Do 4pσ and 4dσ cross in FH⁹⁺?

An electron in ℝ³ has H = −½Δ − 9/r_A − 1/r_B in atomic units, with A and B fixed R apart. In ξ = (r_A+r_B)/R and η = (r_B−r_A)/R, the level 4pσ has axial angular momentum m = 0, 2 nodes in ξ and one node in η, and 4dσ has m = 0, one node in ξ and 2 nodes in η (the names are those of the united atom). Are their energies E(R) ever equal?

Bounds are rounded outwards (lower ones down, upper ones up). The column "apart by at least" and the percentage come from the printed bounds.

4pσ starts from charge 10's 4p as −25/8 − (15/8)R². 3sσ and 4pσ never cross, so at large R they end at −9/2 (n = 3 on A) and −81/32 (n = 4 on A), 4pσ with parabolic numbers n₁ = 2, n₂ = 1. There it is about −81/32 − 1/R + 2/(3R²).
4dσ starts from charge 10's 4d as −25/8 − (15/56)R². 2sσ, 3pσ and 4dσ never cross, so at large R they end at −81/8 (n = 2 on A), −9/2 (n = 3 on A) and −81/32 (n = 4 on A), 4dσ with parabolic numbers n₁ = 1, n₂ = 2. There it is about −81/32 − 1/R − 2/(3R²).
These series put 4pσ lower at small R and 4dσ lower at large R.

With E = −2p²/R², 2r_Ar_B(H−E) is the sum of X = −∂(ξ²−1)∂ + p²(ξ²−1) − 10Rξ on ξ > 1 and Y = −∂(1−η²)∂ + p²(1−η²) − 8Rη on |η| < 1. 4pσ pairs X's third eigenvalue α with Y's second β, and 4dσ the second with the third. As α + β grows with p and vanishes at the level, a level is above a trial energy exactly when its α + β > 0 there. On Laguerre and Legendre series, X and Y are diagonal plus a sum of squares. Dropping the squares beyond a cut gives exact floors under α and β, and zeroing the coefficients beyond it gives ceilings.
At R = 0.3 and p = 0.378, 4pσ has α ≤ −2.46 and β ≤ 2.45, so α + β ≤ −0.01; 4dσ has α ≥ −6.15 and β ≥ 6.20, so α + β ≥ 0.05. So 4pσ < −2(0.378/0.3)² < 4dσ.
At R = 0.5 and p = 0.63, 4pσ has α ≥ −2.78 and β ≥ 2.85, so α + β ≥ 0.07; 4dσ has α ≤ −6.68 and β ≤ 6.59, so α + β ≤ −0.09. So 4dσ < −2(0.63/0.5)² < 4pσ.
Hence they cross between 0.3 and 0.5. At 0.5, cuts at N Laguerre and L Legendre terms give:
N | L | 4dσ | 4pσ | apart by at least | time
4 | 4 | [−3.35, −3.19] | [−3.66, −3.14] | overlap | 6 ms
5 | 4 | [−3.35, −3.19] | [−3.20, −3.14] | overlap | 5 ms
6 | 6 | [−3.2100, −3.2098] | [−3.1447, −3.1446] | 0.0651 | 5 ms

Bisecting [0.3, 0.5], with cuts that enclose each level to 1/30 of their difference before rounding:
R | 4pσ | 4dσ | lower | N, L (each the larger of the two levels')
0.4 | [−3.1714, −3.1713] | [−3.1773, −3.1772] | 4dσ | 7, 6
0.35 | [−3.181, −3.180] | [−3.164, −3.163] | 4pσ | 7, 6
0.38 | [−3.1755, −3.1754] | [−3.1717, −3.1716] | 4pσ | 7, 6
0.39 | [−3.17347, −3.17346] | [−3.17441, −3.17439] | 4dσ | 7, 7
0.385 | [−3.1745, −3.1744] | [−3.1731, −3.1730] | 4pσ | 7, 6
0.388 | [−3.173872, −3.173871] | [−3.173840, −3.173838] | 4pσ | 7, 7
0.389 | [−3.17368, −3.17366] | [−3.17412, −3.17411] | 4dσ | 7, 7
A crossing lies in [0.388, 0.389], a range of 0.26%. The product RE falls as R grows, by the virial theorem, so the energy there is between 0.389×(−3.1737)/0.388 ≥ −3.182 and 0.388×(−3.1738)/0.389 ≤ −3.165, using long cuts for 4pσ's floor at 0.389 and its ceiling at 0.388.

There, uncertified, 4pσ has kinetic energy 3.10, ⟨ξ⟩ = 3.66 and ⟨η⟩ = −0.17 in its eigenfunctions of X and Y, and 4dσ has 3.28, 4.87 and −0.16, so the slopes differ by 0.18/0.388 ≈ 0.46. Both have m = 0, yet the non-crossing rule fails, because α is a further conserved quantity: about −2.63 for 4pσ and −6.35 for 4dσ.

Since RE falls, on a stretch [x, y] the difference 4pσ − 4dσ is at least (y × 4pσ's floor at y − x × 4dσ's ceiling at x)/y:
on [0.926, 1], (0.926×3.31 − 1×3.01)/1 ≥ 0.0550;
on [0.862, 0.926], (0.862×3.3 − 0.926×3.03)/0.926 ≥ 0.0419;
on [0.807, 0.862], (0.807×3.3 − 0.862×3.04)/0.862 ≥ 0.0494;
on [0.761, 0.807], (0.761×3.29 − 0.807×3.06)/0.807 ≥ 0.0424;
on [0.721, 0.761], (0.721×3.28 − 0.761×3.07)/0.761 ≥ 0.0375;
on [0.687, 0.721], (0.687×3.27 − 0.721×3.08)/0.721 ≥ 0.0357;
on [0.658, 0.687], (0.658×3.26 − 0.687×3.09)/0.687 ≥ 0.0323;
on [0.5, 0.5051], (0.5×3.209 − 0.5051×3.144)/0.5051 ≥ 0.0325.
With 10 more such stretches, not shown, that excludes a crossing from 0.5 to 1.